The bottom of a frustrated band on an infinite decorated chain of three sites per cell

The operator cᵢ† puts a particle on site i. H is the sum of h over all shifts of the site numbers by multiples of 3. Enclose the lowest one-particle energy E₀ for
  (a) h = (c₁†c₃ − 2c₁†c₅ − 2c₂†c₃ + c₂†c₄ − c₂†c₅ + h.c.) + 2c₂†c₂
  (b) h = (c₁†c₃ + c₁†c₅ + 2c₂†c₃ − c₂†c₄ + c₂†c₅ + h.c.) + 2c₁†c₁ + 2c₃†c₃
  (c) h = (−2c₁†c₃ − 2c₁†c₅ + c₂†c₃ − 2c₂†c₄ − 2c₂†c₅ + h.c.)
  (d) h = (−c₁†c₃ − c₁†c₅ + c₂†c₃ + c₂†c₄ + c₂†c₅ + h.c.) + c₁†c₁ + c₂†c₂ + 2c₃†c₃

Bounds, including intermediate ones, are rounded outwards (lower ones down, upper ones up). Percentages come from the rounded numbers as printed.

(a) For amplitudes that gain a phase z = exp(ik) per cell, H becomes
  [0, −2z + z⁻¹, 1]
  [−2z⁻¹ + z, 2 − z − z⁻¹, −2]
  [1, −2, 0]
Making every hopping negative can only lower E₀, as replacing ψ by |ψ| shows. The least ratio Hψ/ψ of any positive ψ is then a lower bound (Barta). With all hoppings negative and z = 1, (8, 9, 7) goes to (−34, −38, −26), so E₀ ≥ −17/4 = −4.25.

With the true signs, and x = cos k in [−1, 1], the leading minors of H + 3.1 are
  3.1
  8x² − 6.2x + 6.81 ≥ 5.6087, least at x ≈ 0.388
  24.8x² − 13.22x + 3.611 ≥ 1.8492, least at x ≈ 0.267
The last is never negative and the others are positive, so by Sylvester's criterion E₀ ≥ −3.1. But det(H + 3) = 24x² − 12x + 1 is −0.44 at x = 0.2, so a level lies below −3.

Hence −3.1 ≤ E₀ ≤ −3, a gap of 2.7% of the upper bound's depth below the spectrum's mean (at 2/3). Numerically (uncertified) E₀ ≈ −3.0220, so the lower bound has 78% of the slack.

(b) Now H(z) is
  [2, z − z⁻¹, 1]
  [z⁻¹ − z, z + z⁻¹, 2]
  [1, 2, 2]
With all hoppings negative and z = 1, (3, 7, 3) goes to (−11, −26, −11), so E₀ ≥ −26/7 ≥ −3.72.

With the true signs, the leading minors of H + 2.9 are
  4.9
  4x² + 9.8x + 10.21 ≥ 4.41, least at x = −1
  19.6x² + 46.02x + 27.529 ≥ 1.109, least at x = −1
So E₀ ≥ −2.9. But det(H + 2.8) = 19.2x² + 44.08x + 23.312 is −1.568 at x = −1, so a level lies below −2.8.

Hence −2.9 ≤ E₀ ≤ −2.8, a gap of 2.4% of the upper bound's depth below the spectrum's mean (at 4/3). Numerically E₀ ≈ −2.8595, so the upper bound has 60% of the slack.

(c) Now H(z) is
  [0, −2z − 2z⁻¹, −2]
  [−2z⁻¹ − 2z, −2z − 2z⁻¹, 1]
  [−2, 1, 0]
With all hoppings negative and z = 1, (2, 3, 1) goes to (−14, −21, −7), so E₀ ≥ −7.

With the true signs, the leading minors of H + 6.5 are
  6.5
  −16x² − 26x + 42.25 ≥ 0.25, least at x = 1
  −104x² − 137x + 242.125 ≥ 1.125, least at x = 1
So E₀ ≥ −6.5. But det(H + 6.4) = −102.4x² − 131.84x + 230.144 is −4.096 at x = 1, so a level lies below −6.4.

Hence −6.5 ≤ E₀ ≤ −6.4, a gap of 1.6% of the upper bound's depth below the spectrum's mean (at 0). Numerically E₀ ≈ −6.4789, so the upper bound has 79% of the slack.

(d) Now H(z) is
  [1, −z + z⁻¹, −1]
  [−z⁻¹ + z, 1 + z + z⁻¹, 1]
  [−1, 1, 2]
With all hoppings negative and z = 1, (6, 9, 4) goes to (−16, −25, −7), so E₀ ≥ −25/9 ≥ −2.78.

With the true signs, the leading minors of H + 1.7 are
  2.7
  4x² + 5.4x + 3.29 ≥ 1.4675, least at x = −0.675
  14.8x² + 17.98x + 6.773 ≥ 1.3121, least at x ≈ −0.607
So E₀ ≥ −1.7. But det(H + 1.6) = 14.4x² + 16.72x + 4.736 is −0.112 at x = −0.6, so a level lies below −1.6.

Hence −1.7 ≤ E₀ ≤ −1.6, a gap of 3.4% of the upper bound's depth below the spectrum's mean (at 4/3). Numerically E₀ ≈ −1.6086, so the lower bound has 91% of the slack.